Two qubits with YY coupling, and two modes with transverse and quadrature coupling

With Pauli matrices X, Y, Z and untruncated oscillators a and b, in units of a's quantum,
H = Z₁ + Z₂ + 0.5Y₁Y₂ + a†a + 1.5b†b + 0.4(X₁ + X₂)(a + a†) + [0.3iY₂b† + h.c.].
Bound the ground energy E from below, by sums of squares and by constraints on the ground state's moments.

Bounds are rounded outwards (lower ones down, upper ones up). Gaps and percentages come from the printed numbers, unless stated otherwise.

H is real and commutes with Z₁Z₂(−1)^(a†a + b†b). A Ritz state with up to 8 quanta gives E ≤ −2.21500268, which is S ≈ 0.153 below the uncoupled level at −2.062. Dropping the squares A†A with A = 0.4(X₁ + X₂) + a and 1.5A†A with A = 0.2iY₂ + b leaves −0.38 + Z₁ + Z₂ − 0.32X₁X₂ + 0.5Y₁Y₂, so E ≥ −2.5416, a gap of 2.1 S.

Any other squares A†A may be dropped too, if what remains acts on the qubits alone. Letting A combine a, a†, b, b† and qubit operators of the same symmetry gives −2.2212, closing 98% of that gap. Further terms in A, the best pair first, with the runners-up in brackets:
Z₁Z₂a and Z₁Z₂a†: −2.2164, 99.6% closed (in their place, the pair with X₁X₂a would reach about −2.2171 and that with Y₁Y₂a −2.2173).

Pruned and rounded, such a certificate is H = R + Σ Qᵢⱼvᵢ†vⱼ, with Q positive semidefinite and given by its lower triangle:
v = (X₁, iY₁, X₂, iY₂, X₁Z₂, a, a†, b, b†, Z₁Z₂a),
Q = [0.488; −0.5, 0.518; 0.142, −0.124, 0.478; −0.258, 0.251, −0.499, 0.59; 0.001, −0.001, 0.125, −0.141, 0.05; 0.228, −0.18, 0.277, −0.186, −0.038, 0.906; 0.172, −0.18, 0.123, −0.186, 0.038, 0, 0.093; −0.011, −0.008, −0.081, 0.218, −0.024, −0.019, −0.03, 1.484; 0.011, −0.008, 0.081, −0.082, 0.024, 0.03, 0.019, 0, 0.016; 0, 0, 0, 0, 0, 0, 0, 0, 0, 0.001].
Expanding reproduces H's terms with oscillators, for example:
X₁a: 0.228 + 0.172 = 0.4
X₂a: 0.277 + 0.123 = 0.4
iY₂b: −0.218 − 0.082 = −0.3
a†a: 0.906 + 0.093 + 0.001 = 1
b†b: 1.484 + 0.016 = 1.5
iY₁a: 0.18 − 0.18 = 0
iY₂a: 0.186 − 0.186 = 0
X₁b: −0.011 + 0.011 = 0
iY₁b: 0.008 − 0.008 = 0
X₂b: −0.081 + 0.081 = 0
What remains is R = −2.233 − 0.002(X₁X₂ + Y₁Y₂ + Z₁Z₂), whose lowest eigenvalue gives E ≥ −2.235. This short version closes 94% of the first gap.

Allowing every A that is linear in the oscillators is the same as minimizing ⟨H⟩ over moments of degree 2 with all ⟨A†A⟩ ≥ 0, and gives −2.215019. An eigenstate also has ⟨[H, O]⟩ = 0, which that optimum violates. For example, with shares from unrounded bounds:
[H, iY₂b] = 0.3 + 2X₂b − 1.5iY₂b − 0.8(Z₂ab + Z₂a†b) has the mean −2.2e-4. Imposed alone, it closes under 1% of what is left.
A ground state has ⟨O†[H, O]⟩ ≥ 0 as well, since O cannot lower its energy. The cases that limit the fourth moments are
O = a²: ⟨0.8(X₁a†²a + X₂a†²a) + 2a†²a²⟩ ≤ 0.
O = ab: ⟨0.3iY₂a†b†a + 0.4(X₁a†b†b + X₂a†b†b) + 2.5a†b†ab⟩ ≤ 0.
O = b²: ⟨0.6iY₂b†²b + 3b†²b²⟩ ≤ 0.

In the table O runs over the products whose commutator fits the degree, and ⟨Oᵢ†[H, Oⱼ]⟩ is a positive matrix.
constraints | moments | lower bound | gap/S | time
degree 2: squares | 65 | −2.215019 | 1.1e-4 | 20 ms
and [H, O] | 65 | −2.2150113 | 5.6e-5 | 20 ms
and O†[H, O] | 65 | −2.2150113 | 5.6e-5 | 50 ms
degree 4: squares alone | 291 | −2.215019 | 1.1e-4 | 0.2 s
and O†[H, O] for O = a², ab, b² | 291 | −2.21500347 | 5.2e-6 | 0.3 s
and [H, O] | 291 | −2.21500305 | 2.4e-6 | 0.4 s
and O†[H, O] | 291 | −2.21500269* | 6.5e-8 | 0.9 s
*Proved, but the solver was too inaccurate to tell whether these constraints give more.
Squares of degree 4 alone gain nothing, as their quartic terms cannot cancel. The solver's residuals are bounded with the ground state's ‖aᵏψ‖ ≤ 0.8ᵏ and ‖bᵏψ‖ ≤ 0.2ᵏ, which follow from taking those powers for O. Maximizing ⟨H⟩ under the last row's constraints gives E ≤ −2.2150026 with no trial state.

With ⟨H⟩ held below the Ritz bound, the sixth row encloses these moments of the equal mixture of ground states:
moment | first row's optimum (uncertified) | proved
⟨Z₁⟩ | −0.917 | [−0.9167, −0.9166]
⟨Z₂⟩ | −0.904 | [−0.9043, −0.9042]
⟨Y₁Y₂⟩ | −0.244 | [−0.2441, −0.2440]
⟨X₁a⟩ | −0.183 | [−0.1834, −0.1832]
⟨X₂a⟩ | −0.181 | [−0.1811, −0.1810]
⟨iY₂b⟩ | 0.087 | [0.0865, 0.0866]
⟨a²⟩ | 0.146 | [0.1457, 0.1458]
⟨a†a⟩ | 0.060 | [0.0597, 0.0598]
⟨b†b⟩ | 0.008 | [0.0077, 0.0078]